The Hartree–Fock weight in cyclooctatetraene, from energy moments

Cyclooctatetraene, C₈H₈, is the planar ring CH–CH–CH–CH–CH–CH–CH–CH, numbered 1 to 8 in that order. The ring atoms lie on a circle in the yz plane, with z pointing from its centre to the middle of C1–C2 and numbers increasing from +z towards +y, and outside bonds are radial. Its bonds, and their symmetric copies, are C1–C2 = 1.35, C2–C3 = 1.47 and C–H = 1.09 Å. Ĥ is the Coulomb Hamiltonian of 8 π electrons (48 more are frozen) in 8 orbitals: π₁² π₂² π₃² π₄² of Hartree–Fock (RHF) in cc-pVDZ, and the 4 virtual π combinations closest to the STO-3G space. Its rounded integrals define a finite-basis problem, not the continuum one. Energies are in mEh, with totals counted from E(RHF) = −307.525 Eh. The Fock levels are π₁ −482, π₂ −401, π₃ −401, π₄ −262, π₅ 113, π₆ 325, π₇ 325 and π₈ 466. Percentages are uncertified weights of vectors in excitations i → a of the RHF determinant (only the largest are listed).

ψ is the lowest of 468 ¹Ag states (in D₂h), with energy E₀. Bound w = |⟨Φ|ψ⟩|², for the RHF determinant Φ, from its Lanczos coefficients a_k (diagonal) and b_k, which encode its energy moments, and a sharp floor under the second level. Bounds are rounded outwards. Widths are taken from the printed bounds; other table entries, intermediate steps and diagnostics use unrounded values.

As exceptions, (V/D)², the share of the variance and the share of the slack come from the printed numbers.

The second ¹Ag level (66% π₄² → π₅²), rounded down, is β = 112. A verified Cholesky factorization of Ĥ − β plus a rank-one term proves that only ψ lies below it (this step needs the whole matrix, and is not timed below). So w is Φ's whole weight below 112. These are the heaviest excitations in ψ, each with the norm V and mean energy D of its part of ĤΦ, and the first-order weight (V/D)² (all uncertified):
excitation | coupling V | energy D | (V/D)² | weight in ψ
π₂ π₄ → π₅ π₇ | 84 | 778 | 0.012 | 0.020
π₃ π₄ → π₅ π₆ | 84 | 778 | 0.012 | 0.020
π₄² → π₅² | 24 | 298 | 0.0065 | 0.015
π₁ π₄ → π₅ π₈ | 74 | 997 | 0.0055 | 0.011
π₁ π₂ → π₅ π₇ | 69 | 1029 | 0.0045 | 0.0060

Their V² make up 32% of the variance, b₁² = 280.06². With a₁ = 0, Cantelli's inequality gives w ≥ 112²/(112² + 280.06²) ≈ 0.137. Next, a₂ = 777.40, so the Ritz values are 388.7 ∓ √(388.7² + 280.06²) = −90.38 and 867.78. As E₀ is below the first, averaging (Ĥ − 867.78)² in Φ gives w ≤ (280.06² + 867.78²)/958.16² ≈ 0.906 (Gauss). For the other side, the pivots of the Lanczos matrix minus β start from d₁ = −112, with d₂ = 777.40 − 112 + 280.06²/112 = 1365.7. Closing the chain with a* = β + b₂²/d₂ = 112 + 405.25²/1365.7 = 232.3 makes β an eigenvalue, with the levels −154.6, 112 and 1052.2 (Gauss–Radau) and the lowest eigenvector (1, −0.5519, 0.5782). No spectrum with these moments has less weight below β (Chebyshev–Markov–Stieltjes), so w ≥ 1/(1 + 0.5519² + 0.5782²) ≈ 0.610.

Repeating this for 10 steps (1 ms to find a_k and b_k), the lowest levels also enclose E₀ (Lehmann, Ritz). The last column uses the uncertified w = 0.8537:
k | a_k | b_k | d_k | a* | E₀ ≥ | E₀ ≤ | w ≥ | w ≤ | width/(1 − w)
1 | 0 | 280 | −112 | −588 | −700.4 | 0 | 0.137 | 1 | 5.9
2 | 777 | 405 | 1366 | 232 | −154.6 | −90.3 | 0.610 | 0.906 | 2.0
3 | 1356 | 595 | 1123 | 427 | −113.8 | −102.2 | 0.796 | 0.875 | 0.54
4 | 1556 | 806 | 1128 | 687 | −107.8 | −104.5 | 0.838 | 0.866 | 0.19
5 | 1683 | 896 | 995 | 918 | −106.6 | −105.3 | 0.849 | 0.861 | 0.082
6 | 1886 | 993 | 967 | 1131 | −106.18 | −105.70 | 0.8523 | 0.8579 | 0.038
7 | 1833 | 912 | 702 | 1297 | −106.10 | −105.90 | 0.8532 | 0.8559 | 0.018
8 | 1984 | 956 | 687 | 1441 | −106.070 | −106.000 | 0.8535 | 0.8547 | 0.0082
9 | 2063 | 949 | 622 | 1560 | −106.064 | −106.041 | 0.85363 | 0.85402 | 0.0027
10 | 2122 | 863 | 562 | 1436 | −106.0623 | −106.0560 | 0.85365 | 0.85378 | 0.00089

At k = 3, 73% of the slack is in the lower bound, whose spectrum puts 0.11 at 112. The true second level has 0.015, and the heaviest excited levels have 0.015 at 113 (66% π₄² → π₅²), 0.025 at 452 (14% π₃ π₄² → π₅² π₇) and 0.039 at 631 (11% π₂ π₄ → π₅ π₇), uncertified. Lowering β to 3 or −62 would leave w ≥ 0.652 or 0.267. Knowing E₀ = −106.06 would give Eckart's w ≥ 112/218.06 ≈ 0.513, and Gordon's w ≤ 1/(1 + (106.06/280.06)²) ≈ 0.875, and then [0.814, 0.861] at k = 2, [0.8470, 0.8571] at k = 3 and [0.8521, 0.8553] at k = 4.